A random-field ferromagnet on the NbO net, repeating every 24 sites

The infinite NbO net consists of the integer points (x, y, z) with one or two odd coordinates, with metric R² = x² + y² + z². Spins σ = ±1 have H = −Σ J σσ′ − Σ η σ, with bonds on the pairs at R² = 1. The couplings have periods (2,2,2), (2,−2,2) and (−2,2,2). A cell's sites are a (1,0,0), b (0,1,0), c (2,−1,1), d (0,0,1), e (1,0,1), f (0,1,1), g (2,1,1), h (−1,2,1), i (1,2,1), j (1,−1,2), k (1,0,2), l (3,0,2), m (−1,1,2), n (0,1,2), o (1,1,2), p (2,1,2), q (1,2,2), r (0,3,2), s (0,0,3), t (2,0,3), u (2,1,3), v (0,2,3), w (1,2,3), x (1,1,4). Two letters name a bond, which may cross into the next cell. Unless listed, J = 1 and η = 0.

Sample 1: η = 1 on c, d, g, m, x; η = −2 on h; η = 2 on k, l; η = −3 on a; η = −4 on n, u, v; η = 4 on e, r.
Sample 2: η = −1 on x; η = 1 on k; η = −2 on l, r, t; η = 2 on a, g, m, w; η = −3 on o; η = 3 on c, h, j; η = −4 on f; η = 4 on n, p.
Sample 3: η = −1 on c, f; η = 1 on a; η = −2 on b; η = 2 on g, j, k; η = −3 on o, p; η = 3 on d; η = 4 on v.
Sample 4: η = −1 on l, m, t; η = 1 on f, p; η = 2 on j; η = −3 on i, w.

Bound each sample's ground-state energy per cell, E₀, over all configurations of the infinite lattice.

Per cell, E = −S + 2W, where S is the sum of the strengths |J| and |η|, and W is that sum over the broken (positive) terms. A path of bonds between opposite fields, written [a…b], must break a bond or an end's field. If such paths are weighted so that those through each term add to at most its strength, their total weight is at most W. Those tried here repeat no letter and have at most 6 terms.

Sample 1 has S = 82. Its shortest candidates have 3 terms ([ae], [am], [ax], [cn], [cv], [du], [ev], [gv], [hk], [mn], [ru]), and the best weights give W ≥ 9. Breaking ae, ax, du, ev, gv, hk, ru, c, m in every cell (a single letter is a field) would pay for these, but gives [aml] no break. Allowing up to 4, 5, 6 terms (36, 95, 297 candidates) gives 14, 15, 17.
The certificate puts weight 1 on [am], [ae], [ax], [cn], [du], [ev], [gv], [ru], [ekh], [lwv], [lmn], [hsgr], [kopu], [edftu], [kjqon], [nfbjr], [rxbcv]. So E₀ ≥ −82 + 2·17 = −48.
Setting σ = +1 on the whole cell breaks a, h, n, u, v, so W = 17 and E₀ = −48. The shortest paths proved 53% of W. A ground state can break terms with spare strength only at zero density, and here these are ah, cs, dw, gp, ht, il, iq, is, it, lx, mp, qw.

Sample 2 has S = 88. Its shortest candidates have 3 terms ([ax], [fn], [gr], [ht], [jr], [ko], [lm], [lw], [no], [op]), and the best weights give W ≥ 10. Breaking ax, fn, gr, ht, jr, ko, lm, lw, no, op in every cell would pay for these, but gives [cbf] no break. Allowing up to 4, 5 terms (44, 134 candidates) gives 13, 14.
The certificate puts weight 1 on [ax], [fn], [gr], [jr], [ko], [lw], [lm], [no], [op], [cbf], [fdw], [fth], [put], [hsit]. So E₀ ≥ −88 + 2·14 = −60.
Setting σ = +1 on the whole cell breaks f, l, o, r, t, x, so W = 14 and E₀ = −60. The shortest paths proved 71% of W.

Sample 3 has S = 72. Its shortest candidates have 3 terms ([bj], [cv], [df], [gp], [ko]), and the best weights give W ≥ 5. Breaking bj, cv, df, gp, ko in every cell would pay for these, but gives [amp] no break. Allowing up to 4, 5 terms (20, 69 candidates) gives 9, 10.
The certificate puts weight 1 on [bj], [df], [gp], [ko], [amp], [csg], [dup], [bxrj], [kjqo], [oncv]. So E₀ ≥ −72 + 2·10 = −52.
Setting σ = +1 on the whole cell breaks b, c, f, o, p, so W = 10 and E₀ = −52. The shortest paths proved 50% of W.

Sample 4 has S = 61. Its shortest candidates have 3 terms ([ft], [mp]), and the best weights give W ≥ 2. Breaking ft, mp in every cell would pay for these, but gives [fdw] no break. Allowing up to 4, 5 terms (9, 31 candidates) gives 3, 4.
The certificate puts weight 1 on [ft], [mp], [iqj], [jrxl]. So E₀ ≥ −61 + 2·4 = −53.
Setting σ = −1 on the whole cell breaks f, j, p, so W = 4 and E₀ = −53. The shortest paths proved 50% of W.

All this took 0.1 s, with the cell's paths already listed.